A wire network of six cells at flux 1/12 per square

· 1 2 ·
3 1 2 4
5 · 6 ·

Equal digits mark the unit squares of one cell, and thin wires follow the cells' outlines. With f = 1/12 flux quanta per square, bound the lowest eigenvalue λ of (−i d/ds − a)², where a is the vector potential along a wire and junctions are Kirchhoff. In a superconductor, λ sets the Little–Parks shift of Tc.

Bounds are rounded outwards (lower ones down, upper ones up). Percentages come from the printed bounds.

From the picture's lower left corner, the junctions are at A(2, 3), B(1, 2), C(3, 2), D(0, 1), E(1, 1), F(2, 1), G(3, 1). A ring of length P whose flux is δ from an integer costs at least (2πδ/P)². Share out each wire's kinetic energy among rings:

cells enclosed | wires | P | flux | level | share | share×level ≥
1 | AB AF BE EF | 6 | 1/6 | π²/324 | 1/5 | 0.0060
3 | BD BE DE | 4 | 1/12 | π²/576 | 1/10 | 0.0017
4 | CG CG′ | 4 | 1/12 | π²/576 | 1/5 | 0.0034
5 | DE DE′ | 4 | 1/12 | π²/576 | 1/2 | 0.0085
6 | FG FG′ | 4 | 1/12 | π²/576 | 1/5 | 0.0034
1, 3 | AB AF BD DE EF | 8 | 1/4 | π²/256 | 1/5 | 0.0077
3, 5 | BD BE DE′ | 6 | 1/6 | π²/324 | 3/10 | 0.0091
1, 2, 3 | AB AC BD CG DE EF FG | 10 | 5/12 | π²/144 | 1/5 | 0.0137
2, 4, 6 | AC AF CG′ FG′ | 10 | 1/3 | π²/225 | 2/5 | 0.0175
1, 2, 3, 5 | AB AC BD CG DE′ EF FG | 12 | 1/2 | π²/144 | 1/5 | 0.0137
1, 2, 4, 6 | AB AC BE CG′ EF FG′ | 12 | 1/2 | π²/144 | 1/5 | 0.0137

No wire's shares may exceed 1 in all, and each wire collects share×level from every ring through it. The phase θ is for later.

wire | cells beside it | ℓ | θ = 2πf∫x dy | share used | cost per probability
AB | 1 | 2 | −π/6 | 1 | 0.0060 + 0.0077 + 0.0137 + 0.0137 + 0.0137 = 0.0548
AC | 2 | 2 | −π/2 | 1 | 0.0137 + 0.0175 + 0.0137 + 0.0137 = 0.0586
AF | 1, 2 | 2 | −2π/3 | 4/5 | 0.0060 + 0.0077 + 0.0175 = 0.0312
BD | 3 | 2 | 0 | 1 | 0.0017 + 0.0077 + 0.0091 + 0.0137 + 0.0137 = 0.0459
BE | 1, 3 | 1 | −π/6 | 4/5 | 0.0060 + 0.0017 + 0.0091 + 0.0137 = 0.0305
CG | 2, 4 | 1 | −π/2 | 3/5 | 0.0034 + 0.0137 + 0.0137 = 0.0308
CG′ | 4 | 3 | −2π/3 | 4/5 | 0.0034 + 0.0175 + 0.0137 = 0.0346
DE | 3, 5 | 1 | 0 | 1 | 0.0017 + 0.0085 + 0.0077 + 0.0137 = 0.0316
DE′ | 5 | 3 | π/6 | 1 | 0.0085 + 0.0091 + 0.0137 = 0.0313
EF | 1 | 1 | 0 | 1 | 0.0060 + 0.0077 + 0.0137 + 0.0137 + 0.0137 = 0.0548
FG | 2, 6 | 1 | 0 | 3/5 | 0.0034 + 0.0137 + 0.0137 = 0.0308
FG′ | 6 | 3 | π/6 | 4/5 | 0.0034 + 0.0175 + 0.0137 = 0.0346

The cheapest wire bounds the whole, so λ ≥ 0.0305, set by BE. From above, London's trial state has constant modulus. If its phase winds (0, 0, 0, 0, 0, 0) times around the cells, its loop currents 2πj obey Kirchhoff's equations, with lengths as resistances and winding − flux as the source:

6j₁ − 2j₂ − j₃ = −1/6
−2j₁ + 6j₂ − j₄ − j₆ = −1/6
−j₁ + 4j₃ − j₅ = −1/12
−j₂ + 4j₄ = −1/12
−j₃ + 4j₅ = −1/12
−j₂ + 4j₆ = −1/12

Thus j ≈ (−0.0540, −0.0575, −0.0422, −0.0352, −0.0314, −0.0352), and Σj×(right side) ≈ 0.03058. Times 4π², over the total length 22, this gives λ ≤ 0.05488. The windings (1, 0, 0, 0, 0, 0) give the next-lowest value, 0.2197.

Solving on each wire gives an exact count. The levels below k² number Σ⌊kℓ/π⌋ plus the negative pivots of the Hermitian matrix with diagonal Σ cot kℓ and off-diagonals −Σexp(iθ)/sin kℓ.

Here every kℓ is below π, so only the pivots count.

k | pivots, A to G | count
0.2312 | 6.02, 7.43, 6.53, 6.77, 4.36, 5.56, 0.0011 | 0
0.2313 | 6.02, 7.42, 6.52, 6.77, 4.36, 5.55, −0.0031 | 1

The count gives 0.053453 ≤ λ ≤ 0.053500. The rings reach 57% of that upper bound, and London's exceeds it by 2.6%.

The three methods at this and other fields:

flux f | rings' bound, best shares | λ | London's bound | windings
1/20 | 0.0113 | 0.0196 to 0.0197 | 0.0198 | (0, 0, 0, 0, 0, 0)
1/12 | 0.0315 | 0.053453 to 0.053500 | 0.0549 | (0, 0, 0, 0, 0, 0)
1/10 | 0.0435 | 0.0754 to 0.0755 | 0.0791 | (0, 0, 0, 0, 0, 0)
1/5 | 0.0827 | 0.161 to 0.162 | 0.195 | (0, 1, 0, 0, 0, 0)
3/10 | 0.108 | 0.221 to 0.222 | 0.264 | (1, 1, 0, 0, 0, 0)
2/5 | 0.0631 | 0.222 to 0.223 | 0.337 | (1, 1, 0, 0, 0, 0)
1/2 | 0.126 | 0.223 to 0.224 | 0.408 | (1, 1, 0, 0, 1, 1)